Is there a complete gap above band 2 of a tetragonal lattice with space group P4cc?

An atom in the infinite continuum has H = −∇² + V with

V = −(cos x + cos y) − 0.8 sin 2z + (sin 2x sin y cos z − sin x sin 2y cos z).

The coordinates are the phases bᵢ·r of the cell's reciprocal basis, so ∇² = ∂x² + ∂y² + 0.75∂z², with energies in units of ħ²b₁²/2m. Reciprocal vectors G = (h, j, l) have integer entries, and |G|² = h² + j² + 0.75l². Bound Δ = min E₃(k) − max E₂(k), over the whole Brillouin zone of the primitive cell.

Bounds are rounded outwards (lower ones down, upper ones up), and squared distances are rounded up. Percentages and bounds on Δ come from the printed numbers, unless marked “before rounding” or “by slope”.

Term by term V ≥ −(1×2 + 0.8×1 + 1×2) = −4.8, and subdividing the cell proves V ≥ v = −2.81. Treated as separate oscillators (uncertified), the wells give Δ ≈ 1.4.

well at (in units of π) | per primitive cell | V | curvatures κ | quanta √(2κ) | lowest level
(0, 0, 1/4) | 2 | −2.80 | 1.00, 1.00, 2.40 | 1.41, 1.41, 2.19 | −0.30

Symmetry and time reversal leave 1/16 of the zone, a polyhedron with corners Γ = (0, 0, 0), Z = (0, 0, 1/2), X = (1/2, 0, 0), R = (1/2, 0, 1/2), M = (1/2, 1/2, 0) and A = (1/2, 1/2, 1/2), where |k|² ≤ 11/16. Plane waves up to a cutoff give upper bounds. On the rest H(k) ≥ d(G) = (|G| − |k|max)² − 2.81. If every d exceeds 0.6, subtracting Σ V|G⟩⟨G|V/(d − 0.6) over them (Schur) gives a lower matrix, whose levels below 0.6 are lower bounds at every k. Where a coarse search puts the edges, the two matrices give:

G² up to | waves | least d | E₂ at M | E₃ at X
3 | 29 | (√4 − 0.829)² − 2.81 ≈ −1.4 | ≤ −0.255, no lower bound | ≤ 0.263, no lower bound
5.75 | 81 | (√6.75 − 0.829)² − 2.81 ≈ 0.3 | ≤ −0.349, no lower bound | ≤ 0.080, no lower bound
9.75 | 147 | (√10 − 0.829)² − 2.81 ≈ 2.6 | [−0.400, −0.379] | [0.045, 0.064]
14.75 | 277 | (√15.75 − 0.829)² − 2.81 ≈ 7.0 | [−0.3870, −0.3855] | [0.05760, 0.05850]
20 | 455 | (√20.75 − 0.829)² − 2.81 ≈ 11.1 | [−0.386321, −0.386228] | [0.057991, 0.058074]

With 455 waves, the symmetry points and corners show that Δ ≤ 0.059 + 0.387 = 0.446:

k | levels for V = 0 | lower bands, roughly | E₂ | E₃
Γ | 0, 3/4 (×2) | −0.88 | [−0.452, −0.451] | [0.345, 0.346]
Z | 3/16 (×2), 19/16 (×8) | −0.72 | [−0.722, −0.721] | [0.532, 0.533]
X | 1/4 (×2), 1 (×4) | −0.85 | [−0.419, −0.418] | [0.057, 0.059]
R | 7/16 (×4) | −0.69 | [−0.690, −0.689] | [0.213, 0.214]
M | 1/2 (×4) | −0.81 | [−0.387, −0.386] | [0.087, 0.088]
A | 11/16 (×8) | −0.66 | [−0.657, −0.656] | [0.242, 0.243]

In between, use that H(k) − |k|² is affine in k. Cut the domain into eight cells and freeze the two lowest states of each centre. Their top Ritz value is at least E₂ and convex in k, so the corners prove E₂ ≤ −0.250:

corners (worst 6 cells) | top Ritz value there
(1/4, 1/4, 1/4), X, M, A | −0.471, −0.250, −0.264, −0.516
Γ, Z, R, (1/4, 1/4, 1/4) | −0.278, −0.670, −0.563, −0.489
(1/4, 1/4, 0), X, M, (1/4, 1/4, 1/4) | −0.391, −0.335, −0.284, −0.431
Γ, X, R, (1/4, 1/4, 1/4) | −0.285, −0.299, −0.551, −0.487
(1/4, 1/4, 1/4), X, R, (1/2, 1/4, 1/4) | −0.468, −0.292, −0.626, −0.489
Γ, X, (1/4, 1/4, 0), (1/4, 1/4, 1/4) | −0.376, −0.325, −0.396, −0.436

For E₃, cut the domain afresh, and in each cell add to the lower matrix a large multiple of the projector on the centre's two lowest states. That has rank two, so the least eigenvalue μ is still at most E₃. For any point c, μ − |k − c|² is concave in k, so its least value at the corners bounds the whole cell. With rounded entries this gives E₃ ≥ −0.019:

corners (worst 6 cells) | μ there | c | squared distance to c | least difference
(1/4, 1/4, 1/4), X, M, A | 0.184, 0.051, 0.042, 0.194 | (0.5, 0.26, 0.05) | 0.093, 0.070, 0.060, 0.210 | −0.019
(1/4, 1/4, 1/4), X, R, A | 0.184, 0.052, 0.207, 0.142 | (0.5, 0.2, 0.2) | 0.067, 0.070, 0.108, 0.158 | −0.018
Γ, X, (1/4, 1/4, 0), (1/4, 1/4, 1/4) | 0.320, −0.011, 0.178, 0.218 | X | 0.250, 0, 0.125, 0.172 | −0.011
Γ, X, R, (1/4, 1/4, 1/4) | 0.263, 0.016, 0.169, 0.201 | (0.5, 0, 0.05) | 0.252, 0.002, 0.152, 0.155 | 0.011
(1/4, 1/4, 0), (1/2, 1/4, 0), M, (1/4, 1/4, 1/4) | 0.169, 0.052, 0.028, 0.209 | (0.5, 0.42, 0) | 0.092, 0.029, 0.007, 0.139 | 0.021
(1/4, 1/4, 0), X, (1/2, 1/4, 0), (1/4, 1/4, 1/4) | 0.168, 0.037, 0.052, 0.208 | (0.5, 0.1, 0) | 0.085, 0.010, 0.023, 0.132 | 0.027

Conversely, E₂ ≥ −0.386321 at M and E₃ ≤ 0.058074 at X, so Δ ≤ 0.444395. The slack is the distance to that, as a share of its size. Now bisect the worst cell repeatedly, each half keeping its parent's bound if that is better. Here the corner values and distances aren't rounded. For comparison, the last column uses only that √(E + 2.81) has slope at most 1 in k, with at least as many cells.

cells | max E₂ ≤ | min E₃ ≥ | Δ ≥ | slack | time | Δ ≥, by slope
3 + 3 | −0.190 | −0.059 | 0.131 | 71% | 1.5 s | −2.460
8 + 8 | −0.250 | −0.018 | 0.232 | 48% | 5.4 s | −1.688
40 + 40 | −0.358 | 0.049 | 0.407 | 8.4% | 30 s | −0.693
200 + 200 | −0.38616 | 0.05799 | 0.44415 | 0.055% | 160 s | −0.159

So 0.44415 ≤ Δ ≤ 0.444395, and the gap is complete. Before rounding, the cutoff's uncertainty in the two levels behind the upper bound makes up 73% of this interval. Discarding the cells whose bounds rule them out puts the maximum within 0.28 of M and the minimum within 0.063 of X, up to symmetry, so the gap is indirect. The oscillator estimate is about 3.2 times the gap.

The same proof at other depths gives:

V scaled by | max E₂ | min E₃ | Δ
0.25 | [0.653, 0.654] | [0.405, 0.411] | [−0.249, −0.242]
0.5 | [0.436, 0.438] | [0.321, 0.324] | [−0.117, −0.112]
0.75 | [0.057, 0.058] | [0.215, 0.216] | [0.157, 0.159]
1 | [−0.386321, −0.38616] | [0.05799, 0.058074] | [0.44415, 0.444395]

The gap opens between 0.5 and 0.75 times this depth.